Stretching zero-point energy of 3-oxetanone

Consider the 4 bonds to hydrogen of 3-oxetanone (SMILES O=C1COC1), leaving out all other motion: 1, 2, 3 and 4 are C–H (1.106 Å, a = 1.96 Å⁻¹). With Δrᵢ a bond's extension and aᵢ its Morse parameter, let xᵢ = aᵢΔrᵢ ∈ ℝ, pᵢ = −i∂/∂xᵢ and yᵢ = 1 − exp(−xᵢ). Wilson's kinetic matrix and B3LYP/def2-SVP force constants, rounded and without couplings under 0.4%, give symmetric matrices g and f. In cm⁻¹, H = p·gp + y·fy, with

p·gp = 69.7(p₁² + p₂² + p₃² + p₄²) − 3.5(p₁p₂ + p₃p₄),
y·fy = 33500(y₁² + y₂² + y₃² + y₄²) + 650(y₁y₂ + y₃y₄).

Bound its lowest eigenvalue E. All claims are about this model, not about experiment.

Bounds, including any figure marked "at least", are rounded outwards (lower ones down, upper ones up); within lower bounds, ε and d·η/2 are rounded up, and the bonds' energies down. The percentages below come from the printed numbers.

Uncoupled, each bond would be a Morse oscillator with energy √(gᵢᵢfᵢᵢ) − gᵢᵢ/4, in all 4·1510.6293 = 6042.5172. Since |2gᵢⱼpᵢpⱼ| ≤ ε(gᵢᵢpᵢ² + gⱼⱼpⱼ²) for ε = |gᵢⱼ|/√(gᵢᵢgⱼⱼ), and likewise for f, paying for the cross terms leaves the shares (0.974, 0.974, 0.974, 0.974) of the gᵢᵢ and (0.99, 0.99, 0.99, 0.99) of the fᵢᵢ. So E ≥ 4·1483.52 = 5934.08, and with one quantum in bond 1 the next level is at least 8799.31.

Completing a square with any vector field F(x) gives p·gp ≥ div F − F·g⁻¹F. Take F = N(y − η) for a matrix N with diagonal d, so that div F = Σdᵢ(1 − yᵢ), and put η = f⁻¹d/2. What remains is a quadratic form, and

E ≥ tr N − d·η/2 whenever f − Nᵀg⁻¹N ⪰ 0.

For N = diag(1516, 1516, 1516, 1516) that matrix has the pivots 506, 4.49, 506, 4.49, and E ≥ 6064 − 67.95. The choice N = √(gf) makes the matrix vanish. Its trace is half the sum of the harmonic frequencies 3032.1, 3032.1, 3079.2, 3079.2, which before their rounding is at least 6111.2913. It has d = (1527.82, 1527.82, 1527.82, 1527.82) and η = (0.0226, 0.0226, 0.0226, 0.0226), whose unrounded values give d·η/2 ≤ 69.0094. A rounded version that passes the test exactly is N = [1527.82, −11.77, 0, 0; −11.77, 1527.82, 0, 0; 0, 0, 1527.82, −11.77; 0, 0, −11.77, 1527.82], which gives 6042.270.

From above, take the product of exp(−bᵢ(1 − mᵢ)xᵢ + bᵢyᵢ), with b = (21.92, 21.92, 21.92, 21.92) and means ⟨y⟩ = m = (0.0226, 0.0226, 0.0226, 0.0226). Its energy is 2986.590 (kinetic) + 2987.491 (variances) + 69.106 (m·fm). Ritz's method multiplies it by polynomials in y. Each distance below is to the best opposite bound, 6042.289093 or 6042.289094, relative to the anharmonic correction 69.0094.

method | bound | distance | time
N diagonal | ≥ 5996.05 | 67% | 20 ms
N on bonds that meet (8 entries) | ≥ 6042.2819 | 0.010% | 20 ms
N full (16 entries) | ≥ 6042.2819 | 0.010% | 3 ms
degree 0 (1 function) | ≤ 6043.19 | 1.3% | 30 ms
degree 2 (15 functions) | ≤ 6042.304 | 0.022% | 30 ms
degree 4 (70 functions) | ≤ 6042.289108 | 2.2×10⁻⁵% | 30 ms
degree 6 (210 functions) | ≤ 6042.289094 | 1.4×10⁻⁶% | 50 ms

Temple's inequality, with the variance 0.001127 at degree 6 and the next level's bound 8799.31, gives E ≥ 6042.289093. That beats the full N. So 6042.289093 ≤ E ≤ 6042.289094 for 3-oxetanone, and the uncoupled value is too high by at least 0.22.

Forcing some entries of N to zero, and maximizing its trace again, shows what the 3 kinds of pair with the largest |NᵢⱼNⱼᵢ| are worth; the loss is the fall in the lower bound. Couplings are relative to the geometric mean of the diagonal, and the correlation of the y's is the Ritz state's.

pairs | bonds | in g | in f | correlation | loss
(1,2) (3,4) | C–H, C–H | −0.025 | 0.010 | −0.017 | 46
(1,3) (2,4) | C–H, C–H | 0 | 0 | −1×10⁻¹¹ | <0.3
(1,4) (2,3) | C–H, C–H | 0 | 0 | −1×10⁻¹¹ | <0.3

For other masses, recalculate the full N, and the Ritz value at degree 6 with b and m adapted to the new g. A deuteron on bond 1 makes g₁₁ = 37.6 and 5644.3238 ≤ E ≤ 5644.3315.

Gaps and ratios use the printed bounds unless stated. Intermediate decimals and uncertified values are each rounded from full precision. The final lower bound is from Temple's inequality. The rounded N that is printed proves less.